A ladder of bounds on the lowest ¹A₁′, ³A₂″ and ³E′ levels of HeH₅⁵⁺ (centred trigonal bipyramid, R = 2 bohr)

Two electrons move in the continuum around fixed nuclei: H(1) and H(2) are the poles of a trigonal bipyramid and H(3), H(4) and H(5) its equator, all at a distance R from He at its centre, where R = 2. In atomic units Ĥ = h₁ + h₂ + 1/r₁₂, with h = −∇²/2 − 2/r_He − 1/r_H(1) − 1/r_H(2) − 1/r_H(3) − 1/r_H(4) − 1/r_H(5). Energies omit the nuclear repulsion, 5·2/2 + 6·1/2.8284 + 3·1/3.4641 + 1/4 ≈ 8.237. The point group is D3h, with He at (0, 0, 0), H(1) at (0, 0, 2.00) and H(3) at (2.00, 0, 0) and the others placed by symmetry. In each of the sectors ¹A₁′ (totally symmetric), ³A₂″ (transforming like z) and ³E′ (transforming like x), the levels are E₀ ≤ E₁ ≤ …, with each multiplet counted once. Enclose E₀.

Bounds are rounded outwards (lower ones and ρ down, upper ones up). Percentage gaps come from the printed numbers.

The simplest bound unites the centres. With the hydrogen-like g_A = −∇²/2 − 7/r_A, h = (2/7)g_He + (1/7)g_H(1) + (1/7)g_H(2) + (1/7)g_H(3) + (1/7)g_H(4) + (1/7)g_H(5), so dropping the repulsion and filling each g's shells gives at least −49 for singlets (1s²) and −30.625 for triplets (1s 2s). The states of h below −1.16 are counted by the eigenvalues above 1 of its Birman–Schwinger kernel. Expanding that in 1710 Sturmians, with a bound on the rest, shows that eigenvalue number 27 is at most 0.975, so there are only 26: 6×a₁′ + 3×a₂″ + 5×e′ + 3×e″ + a₂′. Gaussian orbitals |i⟩ approximate those, and a₂″ + 2×e′ + a₁′ + e″ more allow for correlation. Bounds on their residuals prove h ≥ Σ eᵢ|i⟩⟨i| − 1.16(1 − P), where P projects on all 34. These are the main ones used below, with their radius about the centre of charge, their mean inverse distance from each kind of centre (which shows where they sit) and their e:

orbital | √⟨r²⟩ | ⟨1/r_He⟩ | ⟨1/r_H(1)⟩ | ⟨1/r_H(3)⟩ | e
1a₁′ | 0.861 | 2.00 | 0.50 | 0.50 | −4.503
1a₂″ | 1.85 | 0.67 | 0.70 | 0.41 | −2.912
1e′ | 1.86 | 0.66 | 0.41 | 0.59 | −2.845
2a₁′ | 2.10 | 0.83 | 0.54 | 0.48 | −2.701
3a₁′ | 2.2 | 0.50 | 0.64 | 0.50 | −2.395
2e′ | 2.3 | 0.53 | 0.37 | 0.51 | −2.052
2a₂″ | 2.7 | 0.56 | 0.55 | 0.35 | −1.745
3e′ | 3.1 | 0.48 | 0.32 | 0.37 | −1.649
3a₂″ | 3.1 | 0.38 | 0.44 | 0.35 | −1.562
4a₁′ | 3.6 | 0.46 | 0.32 | 0.31 | −1.525
4e′ | 3.1 | 0.38 | 0.40 | 0.35 | −1.454

¹A₁′ has 7·8/2 (a₁′⊗a₁′) + 4·5/2 (a₂″⊗a₂″) + 7·8/2 (e′⊗e′) + 4·5/2 (e″⊗e″) + 1·2/2 (a₂′⊗a₂′) = 77 configurations. ³A₂″ has 7·4 (a₁′⊗a₂″) + 7·4 (e′⊗e″) = 56 configurations. ³E′ has 7·7 (a₁′⊗e′) + 4·4 (a₂″⊗e″) + 7·6/2 (e′⊗e′) + 7·1 (e′⊗a₂′) + 4·3/2 (e″⊗e″) = 99 configurations. Without repulsion a configuration has its bare energy, the sum of its e. A state with an electron outside P is only known to lie above −4.503 − 1.16 = −5.663, a ceiling on every bound from these orbitals. Bazley's projection restores part of the repulsion: by Cauchy–Schwarz, 1/r₁₂ is at least the operator that is (Q r₁₂ Q)⁻¹ on a set Q of configurations and 0 elsewhere, so that replacement lowers every level.

Alone in Q, a configuration is lifted by 1/⟨r₁₂⟩, which is less than its true ⟨1/r₁₂⟩, while the others stay at their bare energies. The lowest few are:

sector | configuration | bare | ⟨r₁₂⟩ | bare + 1/⟨r₁₂⟩ | ⟨1/r₁₂⟩
¹A₁′ | (1a₁′)² | −4.503 − 4.503 = −9.006 | 1.090 | −8.09 | 1.25
¹A₁′ | 1a₁′ 2a₁′ | −4.503 − 2.701 = −7.204 | 2.066 | −6.72 | 0.727
¹A₁′ | 1a₁′ 3a₁′ | −4.503 − 2.395 = −6.898 | 2.279 | −6.46 | 0.510
¹A₁′ | 1a₁′ 4a₁′ | −4.503 − 1.525 = −6.028 | 3.500 | −5.74 | 0.406
³A₂″ | 1a₁′ 1a₂″ | −4.503 − 2.912 = −7.415 | 2.019 | −6.92 | 0.572
³A₂″ | 1a₁′ 2a₂″ | −4.503 − 1.745 = −6.248 | 2.650 | −5.87 | 0.478
³A₂″ | 1a₁′ 3a₂″ | −4.503 − 1.562 = −6.065 | 3.041 | −5.74 | 0.373
³A₂″ | 1a₂″ 2a₁′ | −2.912 − 2.701 = −5.613 | 3.021 | −5.28 | 0.392
³E′ | 1a₁′ 1e′ | −4.503 − 2.845 = −7.348 | 2.019 | −6.85 | 0.572
³E′ | 1a₁′ 2e′ | −4.503 − 2.052 = −6.555 | 2.324 | −6.12 | 0.497
³E′ | 1a₁′ 3e′ | −4.503 − 1.649 = −6.152 | 3.002 | −5.82 | 0.420
³E′ | 1a₁′ 4e′ | −4.503 − 1.454 = −5.957 | 3.021 | −5.63 | 0.373

With Q made of all configurations of the lowest orbitals (34 s in all), each sector's first two levels are bounded as follows:

orbitals | size of Q in ¹A₁′ | E₀ ≥ | E₁ ≥ | size of Q in ³A₂″ | E₀ ≥ | E₁ ≥ | size of Q in ³E′ | E₀ ≥ | E₁ ≥
1 | 1 | −8.089 | −7.204 | 0 | −7.415 | −6.248 | 0 | −7.348 | −6.555
2 | 2 | −8.085 | −7.204 | 1 | −6.920 | −6.248 | 0 | −7.348 | −6.555
4 | 3 | −8.078 | −7.204 | 1 | −6.920 | −6.248 | 1 | −6.853 | −6.555
5 | 5 | −8.036 | −6.898 | 2 | −6.911 | −6.248 | 2 | −6.846 | −6.555
8 | 10 | −8.034 | −6.644 | 3 | −6.910 | −6.248 | 7 | −6.841 | −6.152
13 | 16 | −8.026 | −6.642 | 9 | −6.892 | −6.065 | 14 | −6.825 | −6.118
18 | 32 | −8.017 | −6.616 | 19 | −6.890 | −5.850 | 29 | −6.824 | −6.115
26 | 49 | −8.015 | −6.616 | 33 | −6.889 | −5.848 | 57 | −6.823 | −6.104
29 | 59 | −8.000 | −6.610 | 42 | −6.884 | −5.829 | 72 | −6.815 | −6.102
34 | 77 | −7.980 | −6.585 | 56 | −6.882 | −5.825 | 99 | −6.813 | −6.093

For a normalized ψ of K symmetrized correlated Gaussians, λ = ⟨Ĥ⟩ is an upper bound and r = (Ĥ − λ)ψ is the residual. If λ < ρ ≤ E₁, then (Ĥ − E₀)(Ĥ − ρ) ≥ 0, which gives Temple's E₀ ≥ λ − ‖r‖²/(ρ − λ). Even with half its kinetic energy, h is certified to stay above −7.6. So with T the electrons' kinetic energy and any s > 0, Ĥ + c ≥ (T + s)/2 for c = 15.2 + s/2. Dividing the product by Ĥ + c discounts the residual's short wavelengths, and gives the weighted bound E₀ ≥ λ − μ(ρ + c)/(ρ − λ) for a certified μ ≥ 2⟨r|(T + s)⁻¹|r⟩. Both norms are rounded up far enough to cover the rounding of λ.

¹A₁′ has ρ = −6.585, s = 5 and c = 17.7:

K | λ | ‖r‖² | μ | Temple's bound | weighted bound | seconds
2 | −7.800 | 6.67 | 0.161 | −13.29 | −9.273 | 0.2
4 | −7.856 | 4.72 | 0.0689 | −11.57 | −8.459 | 0.4
8 | −7.886 | 3.52 | 0.0226 | −10.60 | −8.080 | 1.1
16 | −7.8957 | 1.54 | 0.00419 | −9.08 | −7.9313 | 2.7
32 | −7.89739 | 0.790 | 0.000691 | −8.500 | −7.90325 | 8.1
64 | −7.897659 | 0.307 | 6.78×10⁻⁵ | −8.132 | −7.898234 | 29
128 | −7.8976842 | 0.0911 | 6.43×10⁻⁶ | −7.9671 | −7.8977387 | 110

In the last row ρ − λ = 1.3126842, so the weighted bound subtracts 6.43×10⁻⁶·11.115/1.3126842 ≤ 0.0000545.

³A₂″ has ρ = −5.825, s = 5 and c = 17.7:

K | λ | ‖r‖² | μ | Temple's bound | weighted bound | seconds
2 | −6.756 | 4.68 | 0.150 | −11.79 | −8.670 | 0.2
4 | −6.832 | 3.30 | 0.0495 | −10.11 | −7.416 | 0.4
8 | −6.856 | 2.21 | 0.0168 | −9.00 | −7.050 | 1.0
16 | −6.8645 | 1.18 | 0.00433 | −8.00 | −6.9140 | 2.5
32 | −6.86641 | 0.590 | 0.000678 | −7.433 | −6.87415 | 8.1
64 | −6.866701 | 0.231 | 8.11×10⁻⁵ | −7.089 | −6.867626 | 30
128 | −6.8667335 | 0.0797 | 8.37×10⁻⁶ | −6.9433 | −6.8668290 | 120

In the last row ρ − λ = 1.0417335, so the weighted bound subtracts 8.37×10⁻⁶·11.875/1.0417335 ≤ 0.0000955.

³E′ has ρ = −6.093, s = 5 and c = 17.7:

K | λ | ‖r‖² | μ | Temple's bound | weighted bound | seconds
2 | −6.675 | 4.67 | 0.153 | −14.70 | −9.727 | 0.2
4 | −6.761 | 3.31 | 0.0539 | −11.72 | −7.698 | 0.3
8 | −6.788 | 2.19 | 0.0184 | −9.94 | −7.096 | 0.9
16 | −6.7978 | 1.18 | 0.00520 | −8.48 | −6.8835 | 2.3
32 | −6.8001 | 0.604 | 0.000983 | −7.655 | −6.8163 | 7.7
64 | −6.80062 | 0.222 | 0.000130 | −7.115 | −6.80276 | 30
128 | −6.800675 | 0.0996 | 2.05×10⁻⁵ | −6.942 | −6.801012 | 110

In the last row ρ − λ = 0.707675, so the weighted bound subtracts 2.05×10⁻⁵·11.607/0.707675 ≤ 0.000337.

Here are the lower bounds together. In brackets is each one's gap to the best upper bound, relative to the ionization energy (the ion's ground energy, from a separate trial function, less this level's upper bound: −4.501 + 7.897 = 3.396 for ¹A₁′, −4.501 + 6.866 = 2.365 for ³A₂″, −4.501 + 6.800 = 2.299 for ³E′).

method | ¹A₁′ | ³A₂″ | ³E′
united centres | −49 (1210%) | −30.625 (1005%) | −30.625 (1036%)
bare | −9.006 (33%) | −7.415 (23%) | −7.348 (24%)
Bazley, one configuration | −8.089 (5.6%) | −6.920 (2.3%) | −6.853 (2.3%)
Bazley, 34 orbitals | −7.980 (2.4%) | −6.882 (0.65%) | −6.813 (0.54%)
Temple | −7.9671 (2.0%) | −6.9433 (3.2%) | −6.942 (6.1%)
weighted | −7.8977387 (0.0016%) | −6.8668290 (0.0040%) | −6.801012 (0.015%)
E₀ ∈ | [−7.8977387, −7.8976842] | [−6.8668290, −6.8667335] | [−6.801012, −6.800675]

³A₂″ − ¹A₁′ is in [1.0308552, 1.0310052], and the first row whose bound on ³A₂″ proves that order is "bare". ³E′ − ¹A₁′ is in [1.0966722, 1.0970637], and the first row whose bound on ³E′ proves that order is "bare". Adding at least 8.237 for the centres puts ¹A₁′ above 0.339, at least 3.186 above separated ground-state He + H⁺ + H⁺ + H⁺ + H⁺ + H⁺ (at most −(2 − 5/16)² ≤ −2.847, by a screened 1s² trial function). Adding at least 8.237 for the centres puts ³A₂″ above 1.370, at least 3.870 above separated ground-state He⁺ + H + H⁺ + H⁺ + H⁺ + H⁺ (−2 − 1/2 = −2.5). The lowest triplet is ³A₂″, as the same methods give ³E′ ≥ −6.801012, ³A₁′ ≥ −6.712, ³E″ ≥ −6.006 and at least −5.663 in every other sector. The last trial functions have these means, which are not bounds (Σ runs over the electrons, and equivalent centres are averaged):

state | kinetic energy | r₁₂ | 1/r₁₂ | Σ1/r_He | Σ1/r_H(1) | Σ1/r_H(3)
¹A₁′ | 3.001 | 1.37 | 0.968 | 3.417 | 1.009 | 1.004
³A₂″ | 2.799 | 2.20 | 0.520 | 2.536 | 1.216 | 0.894
³E′ | 2.817 | 2.20 | 0.519 | 2.535 | 0.895 | 1.092